Stability against breakup of p p K⁻ π⁻

Four point charges move in continuous three-dimensional space, with H = Σ pᵢ²/2mᵢ + Σᵢ<ⱼ qᵢqⱼ/rᵢⱼ and ħ = 1. Particles 1 to 4 are p, p, K⁻, π⁻, with charges +1, +1, −1, −1 and masses 8.88, 8.88, 4.672, 1.321 in muon masses, so that energies are in muonic hartree. Only Coulomb forces act, and nothing decays. E is the bottom of the spectrum, at zero total momentum, with identical particles symmetric in space. Labels such as 13 name groups of particles. Is there a bound state, and by how much?

All bounds are rounded outwards (lower ones down, upper ones up), with T and the required −V rounded up. Percentages come from the printed numbers and, except the first trial function's, are rounded down.

By the HVZ theorem the continuum starts at the lowest breakup into two fragments. A trial energy proves binding only against lower bounds on those. A fragment with no attraction counts as 0, and a pair with attraction −g/r and ν = 1/mᵢ + 1/mⱼ has −g²/(2ν). Triples are bounded below by a verified local energy (Barta) or by their pairs. Upper bounds come from Gaussians or from their own breakups. Rounded outwards:
13 (p K⁻), 23: g = 1, ν = 1/8.88 + 1/4.672, energy [−1.53068, −1.53067]
14 (p π⁻), 24: g = 1, ν = 1/8.88 + 1/1.321, energy [−0.57497, −0.57496]
123 (p p K⁻): [−1.62970, −1.61801], at least 5.7% below its pair 13
124 (p p π⁻): [−0.62927, −0.62737], at least 9.1% below its pair 14
134 (p K⁻ π⁻), 234: [−1.53324, −1.53067], not shown to be below its pair 13

The breakups, up to symmetry, are:
fragments | their charges | energy
13 + 24 | 0, 0 | [−2.10565, −2.10563]
123 + 4 | +1, −1 | [−1.62970, −1.61801]
134 + 2 | −1, +1 | [−1.53324, −1.53067]
124 + 3 | +1, −1 | [−0.62927, −0.62737]
12 + 34 | +2, −2 | 0
The lowest is 13 + 24.

A first trial function is exp(−Σ aᵢⱼrᵢⱼ²), with a₁₃ = a₂₃ = 1.2, a₁₄ = a₂₄ = 0.16 and the rest zero. Its kinetic energy is (3/2)Σaν ≈ (3/2)(2 × 1.2 × 0.3267 + 2 × 0.16 × 0.8696) ≈ 1.594. Each ⟨1/r⟩ is √(8/(πΩ)), where Ω is the pair's resistance in a network of conductances aᵢⱼ: Ω₁₂ = 1.471, Ω₁₃ = Ω₂₃ = 0.7843, Ω₁₄ = Ω₂₄ = 3.493, Ω₃₄ = 3.542. The potential energy is 1.316 − 2 × 1.802 − 2 × 0.8538 + 0.8479 ≈ −3.148. The total, about −1.554, is 26% short of −2.10565.

Sums of such Gaussians, symmetrized and with every aᵢⱼ locally optimized as a random search adds terms, under a growing cap on their widths, give in ball arithmetic the upper bounds U. Margins are relative, and rounded down.
Gaussians | U | margin below −2.10565 | seconds
1 | −1.825 | −13.4% | 0.04
3 | −2.075 | −1.46% | 0.2
8 | −2.163 | 2.72% | 0.5
20 | −2.19561 | 4.27% | 2.1
60 | −2.20173 | 4.56% | 5.8
200 | −2.20220 | 4.58% | 22

U first passes −2.10565 with eight Gaussians. The system is bound, by at least 0.0965. A separate splitting of H into triples gives E ≥ −2.4909, so the binding energy is at most 0.386.

In the last trial state (⟨1/r⟩ is rounded so as to raise the energy, and ⟨r⟩ is uncertified):
pairs | qᵢqⱼ | ⟨1/r⟩ | ⟨r⟩ | ⟨r⟩ of the pair alone
12 | +1 | 1.0892 | 1.17 | –
13, 23 | −1 | 2.1591 | 0.806 | 0.490
14, 24 | −1 | 0.99596 | 1.47 | 1.30
34 | +1 | 0.81660 | 1.63 | –
Its potential energy is thus V ≤ −4.4043, and its kinetic energy is found to be T ≤ 2.9694/m₁ + 2.9694/m₂ + 4.7808/m₃ + 0.67390/m₄. For other masses the same state, best dilated, gives E ≤ −V²/(4T). That proves binding if it's below each breakup whose fragments don't have opposite charges, since a 1/r tail binds any that do. For example:
change | T | E ≤ | those breakups ≥ | verdict
m₁ × 0.8 | 2.2859 | −2.1214 | −2.0877 (14 + 23) | bound
m₁ × 1.25 | 2.1354 | −2.2709 | −2.2190 (13 + 24) | bound
m₃ × 0.8 | 2.4581 | −1.9728 | −1.8902 (13 + 24) | bound
m₃ × 1.25 | 1.9976 | −2.4276 | −2.3365 (13 + 24) | bound
m₄ × 0.8 | 2.3298 | −2.0814 | −2.0029 (13 + 24) | bound
m₄ × 1.25 | 2.1002 | −2.3090 | −2.2269 (13 + 24) | bound
m₁ and m₂ × 0.8 | 2.3695 | −2.0466 | −1.9662 (13 + 24) | bound
m₁ and m₂ × 1.25 | 2.0685 | −2.3444 | −2.2343 (13 + 24) | bound
At the original masses it's enough that −V ≥ 4.3069 > √(4 × 2.2023 × 2.10565). The repulsions add up to at most 1.906 and can only raise thresholds, so they could all be 5.1% stronger.

Suppose that only one level of the trial state's symmetry lay below ρ = −2.10565, which isn't proved. With the state's variance of 0.0910 and ρ − U ≥ 0.0965, Temple's inequality would give E ≥ −2.202205 − 0.0910/0.0965 ≥ −3.146, no better than −2.4909. A further calculation, which weights the residual by the inverse kinetic energy (Lehmann and Goerisch), would give −2.203047. Without the hypothesis, this shows only that some level lies between that value and ρ.